TM gap above band 1 of a hexagonal photonic crystal of round rods, with plane group p3m1

Light in the plane of an infinite crystal obeys −∇²E = (2πν)² εE, for the field perpendicular to the plane, where ν is 1 over the vacuum wavelength. The cell is spanned by two unit vectors 120° apart. With centres in fractional coordinates, ε = 12 in discs of radius 0.12 centred at (0.2, 0.4), (0.2, 0.8) and (0.6, 0.8); and ε = 1 elsewhere. Bound max ν₁(k) and min ν₂(k) over the Brillouin zone.

Bounds, including that on |k|, are rounded outwards (lower ones down, upper ones up). So are the percentages that bound gap/midgap, which come from the printed bounds on ν.

Wave vectors are listed in the reciprocal basis, so exp(2πi G·r) is periodic for integers G = (h, j), and |G|² = (4/3)[h² + hj + j²]. The discs fill f = 3×π×0.12²/(√3/2) ≈ 0.1567 of the cell. So ε has mean 2.724 and Fourier coefficients 11 × f F S, where F = 2J₁(x)/x at x = 2π|G| × radius, and S is the mean of exp(−2πi G·r) over the centres. These are the first few, with each entry calculated from unrounded values:

G | G² | x | F | S | coefficient
(1, 0) | 4/3 | 0.87 | 0.908 | −0.064 − 0.438i | −0.100 − 0.686i
(1, 1) | 4 | 1.51 | 0.741 | −0.206 | −0.263
(2, 0) | 16/3 | 1.74 | 0.666 | −0.436 − 0.709i | −0.501 − 0.814i
(2, 1) | 28/3 | 2.30 | 0.468 | 0.539 | 0.435
(3, 0) | 12 | 2.61 | 0.358 | −0.436 + 0.709i | −0.269 + 0.437i
(2, 2) | 16 | 3.02 | 0.221 | 0.539 | 0.205
(3, 1) | 52/3 | 3.14 | 0.182 | −0.206 | −0.065

Write [g] for a function's matrix in the kept plane waves. Ritz's method, with [ε], gives upper bounds. By Cauchy–Schwarz, multiplication by a positive g is at least the operator that is [1/g]⁻¹ on those waves and 0 on the rest. Apply that to g = c − ε, with a constant c > 12. The omitted waves then decouple and see ε = c. So replacing [ε] by c − [1/g]⁻¹ gives lower bounds, so long as each omitted wave has |k + G|² ≥ cν².

For example, at k = (1/2, 0) keep the two waves with |k + G|² = 1/3, the next having 1. The better standing wave puts 0.1567 + 0.0630 of its square in the discs, so ν₁² ≤ (1/3)/(0.2197×12 + 0.7803×1), or ν₁ ≤ 0.313. For ν = 0.236, c ≈ 17.95, and the replacement's larger eigenvalue is c − 1/(0.2197×0.16807 + 0.7803×0.058997) ≈ 5.896, at most |k|²/ν² ≈ 5.985. So ν₁ ≥ 0.236 there.

Symmetry and time reversal leave 1/12 of the zone, a triangle with corners Γ = (0, 0), M = (1/2, 0) and K = (1/3, 1/3). There |k| ≤ 0.667, so c = (least omitted |G| − 0.667)²/0.52², rounded down, serves up to ν = 0.52. Where a coarse search puts the edges:

waves | next G² | c | ν₁ at K | ν₂ at M | time
13 | 16/3 | 9.97 | ≤ 0.326, no lower bound | ≤ 0.374, no lower bound | 4 ms
43 | 52/3 | 45.2 | [0.3118, 0.3180] | [0.3564, 0.3630] | 13 ms
121 | 48 | 144 | [0.3162, 0.3175] | [0.3610, 0.3623] | 62 ms
349 | 388/3 | 423 | [0.31712, 0.31734] | [0.36185, 0.36207] | 0.8 s

With 349 waves, the symmetry points and corners have:

k | vacuum ν² | ν₁ | ν₂
Γ | 0, 4/3 (×6) | [0.000, 0.001] | [0.481, 0.482]
M | 1/3 (×2) | [0.293, 0.295] | [0.361, 0.363]
K | 4/9 (×3) | [0.317, 0.318] | [0.378, 0.379]

The quadratic form is convex in k. So on a triangle, the top Ritz value in the centre's lowest state is greatest at a corner, and bounds ν₁ from above. Five triangles give ν₁ ≤ 0.3382:

corners | its ν there
Γ, M, (1/6, 1/6) | 0.0413, 0.3355, 0.1963
(1/6, 1/6), (1/3, 1/12), (1/4, 1/4) | 0.1991, 0.2520, 0.2820
(1/4, 1/4), (1/3, 1/12), (1/3, 5/24) | 0.2791, 0.2536, 0.2986
(1/4, 1/4), (1/3, 5/24), K | 0.2855, 0.2969, 0.3334
(1/3, 1/12), M, K | 0.2681, 0.3012, 0.3382

For ν₂, take the lower-bound form, replace it by its tangent in k at the centre, and add a large penalty, of rank one, on its own lowest state there. The least eigenvalue is then at most ν₂², and concave in k, so it's least at a corner. Five triangles give ν₂ ≥ 0.3364:

corners | its ν there
Γ, (1/4, 0), (1/6, 1/6) | 0.4751, 0.4379, 0.4285
(1/6, 1/6), (1/3, 1/12), K | 0.4265, 0.3939, 0.3485
(1/4, 0), (1/3, 1/12), (1/6, 1/6) | 0.4385, 0.3945, 0.4315
(1/4, 0), M, (1/3, 1/12) | 0.4342, 0.3364, 0.3969
(1/3, 1/12), M, K | 0.3858, 0.3479, 0.3550

Now bisect the worst cell repeatedly, each half keeping its parent's bound if that is better.

triangles | max ν₁ ≤ | min ν₂ ≥ | gap/midgap ≥ | time
1 + 1 | 0.3720 | 0.3213 | not proved | 0.4 s
5 + 5 | 0.3382 | 0.3364 | not proved | 2.8 s
20 + 20 | 0.3179 | 0.3608 | 12.6% | 8.8 s
80 + 80 | 0.3174 | 0.3618 | 13.0% | 29 s

So 0.3174 < ν < 0.3618 has no TM mode. Conversely ν₁ ≥ 0.31712 at K and ν₂ ≤ 0.36207 at M, which encloses both edges and limits the ratio to 13.3%. Before rounding, the cutoff's uncertainty in those two levels makes up nearly all of the enclosures' combined width. Those two Ritz states hold 86% and 75% of their electric energy where ε = 12.

TE modes fill this gap: band 1 runs from 0 at Γ to above 0.519 at K.

With 151 waves and other sizes:

radius | max ν₁ | min ν₂
0.105 | [0.345, 0.347] | [0.388, 0.391]
0.115 | [0.325, 0.327] | [0.369, 0.372]
0.125 | [0.307, 0.309] | [0.352, 0.354]
0.135 | [0.291, 0.293] | [0.336, 0.338]

Raising ε anywhere lowers every frequency, so 0.327 < ν < 0.352 stays free of TM modes even if each radius errs independently by up to 0.005.